Coupled CH₃ and CD₃ tops in bromo(dimethyl)silane

In bromo(dimethyl)silane (SMILES C[SiH](C)Br), top 1 is a CH₃ on Si and top 2 a CD₃ on Si. Let φᵢ be top i's angle from the potential's minimum, right-handed about the bond that points out to it. With pᵢ = −i∂/∂φᵢ, yᵢ = 1 − cos 3φᵢ and sᵢ = sin 3φᵢ, the model on the torus is, in cm⁻¹,

H = 5.32p₁² + 2.71p₂² − 0.02p₁p₂ + 304y₁ + 304y₂ + 24y₁y₂ − 23s₁s₂.

The potential was fitted to MP2/def2-TZVP energies of relaxed structures (rms error 3 cm⁻¹), and the kinetic terms come from the moments of inertia; the rounded numbers define H. Each pᵢ is conserved modulo 3. Let E(σ₁,σ₂) be the lowest level with pᵢ ≡ σᵢ, and bound E(0,0), E(1,0), E(0,1), E(1,1) and E(1,−1) well enough to order them. All claims are about this model, not about experiment.

Bounds, including derived ones and the separated tops' levels, are rounded outwards (lower ones down, upper ones up), unless marked ≈. The percentage comes from the printed numbers.

First separate the tops, using −0.02p₁p₂ ≥ −0.01(p₁² + p₂²), 24y₁y₂ ≥ 0 and −23s₁s₂ ≥ −11.5(s₁² + s₂²). Then H ≥ h₁ + h₂, with h₁ = 5.31p₁² + 304y₁ − 11.5s₁² and h₂ = 2.7p₂² + 304y₂ − 11.5s₂². Plane waves with a bounded tail give their two lowest levels from below: h₁ has 79.501 and 233.029 for σ = 0, and 79.502 and 232.985 for σ = ±1; h₂ has 57.218 and 169.024 for σ = 0, and 57.218 and 169.023 for σ = ±1. The sum of the two tops' lowest levels bounds a sector's lowest level. The smaller sum with one top excited, β, bounds its next level.

sector | separable bound | β
(0,0) | 136.719 | 248.525
(1,0) | 136.72 | 248.526
(0,1) | 136.719 | 248.524
(1,1) | 136.72 | 248.525
(1,−1) | 136.72 | 248.525

Against the upper bound E(0,0) ≤ 141.788816 found below, this is 5.07 too low (3.6% of E(0,0), in 400 ms), whereas the product state closest to the last Ritz vector below gives E(0,0) ≤ 141.857, 0.068 higher. Switching on one coupling at a time (uncertified), −0.02p₁p₂ moves the level by −0.00012 and leaves a slack of 0.18; 24y₁y₂ moves the level by 0.34 and leaves a slack of 0.34; −23s₁s₂ moves the level by −0.074 and leaves a slack of 4.6.

In waves with pᵢ = σᵢ + 3kᵢ, the diagonal is the kinetic energy plus 632, and the elements for a step in (p₁, p₂) are −164 for ±(3, 0), −164 for ±(0, 3), 11.75 for ±(3, 3) and 0.25 for ±(3, −3). Keep |kᵢ| ≤ M. The Ritz vector's mean and variance, evaluated exactly, go into Temple's inequality with β. In the table it first beats the separable bound at M = 3, where it is 142.503 − 436.72/(248.525 − 142.503) ≈ 138.38 for E(0,0). Differences between sectors are taken before the levels' bounds are rounded.

M | E(0,0) | E(1,0) − E(0,0) | E(0,1) − E(0,0) | E(1,1) − E(1,−1) | time
1 | [−441, 215] | [−734, 659] | [−701, 658] | [−796, 797] | 9 ms
2 | [110, 151] | [−44, 42] | [−42, 42] | [−47, 47] | 20 ms
3 | [138.3, 142.6] | [−4.6, 4.2] | [−4.7, 4.4] | [−6, 6] | 30 ms
4 | [141.57, 141.83] | [−0.27, 0.25] | [−0.34, 0.27] | [−0.38, 0.38] | 60 ms
5 | [141.7815, 141.7896] | [−0.008, 0.009] | [−0.014, 0.009] | [−0.015, 0.015] | 60 ms
6 | [141.78867, 141.78883] | [0.00073, 0.00105] | [−0.00031, 0.00018] | [−0.00033, 0.00033] | 100 ms
7 | [141.788813, 141.788816] | [0.0008870, 0.0008907] | [−1.8×10⁻⁶, 4.4×10⁻⁶] | [−4.4×10⁻⁶, 4.4×10⁻⁶] | 200 ms
8 | [141.788815, 141.788816] | [0.00088885, 0.00088889] | [2.371×10⁻⁶, 2.421×10⁻⁶] | [−3.7×10⁻⁸, 3.7×10⁻⁸] | 200 ms
9 | [141.788815, 141.788816] | [0.00088886, 0.00088887] | [2.4062×10⁻⁶, 2.4065×10⁻⁶] | [−2.1×10⁻¹⁰, 2.0×10⁻¹⁰] | 300 ms
10 | [141.788815, 141.788816] | [0.00088886, 0.00088887] | [2.4064×10⁻⁶, 2.4065×10⁻⁶] | [−5.1×10⁻¹², −3.5×10⁻¹²] | 400 ms
11 | [141.788815, 141.788816] | [0.00088886, 0.00088887] | [2.4064×10⁻⁶, 2.4065×10⁻⁶] | [−4.2903×10⁻¹², −4.2864×10⁻¹²] | 400 ms
12 | [141.788815, 141.788816] | [0.00088886, 0.00088887] | [2.4064×10⁻⁶, 2.4065×10⁻⁶] | [−4.2884×10⁻¹², −4.2883×10⁻¹²] | 600 ms

The sign of E(1,0) − E(0,0) is fixed at M = 6, the sign of E(0,1) − E(0,0) is fixed at M = 8 and the sign of E(1,1) − E(1,−1) is fixed at M = 10. The last row's bounds also put E(1,0) − E(0,1) in [0.00088646, 0.00088647] and E(1,1) − E(1,0) in [2.4064×10⁻⁶, 2.4065×10⁻⁶], so the order in bromo(dimethyl)silane is E(0,0) < E(0,1) < E(1,0) < E(1,1) < E(1,−1). The splitting E(1,0) − E(0,0) is 26.647 to 26.648 MHz. For independent tops the splittings would add; here the mean of E(1,±1) departs from that by an amount in [2.47×10⁻¹¹, 2.48×10⁻¹¹]. Alone, and uncertified, −0.02p₁p₂ would make E(1,1) − E(1,−1) equal to −2.5×10⁻¹², and −23s₁s₂ to 5.1×10⁻¹⁴.

Gaps and ratios use the printed bounds unless stated. Intermediate decimals and uncertified values are each rounded from full precision. The conclusions use the row M = 12.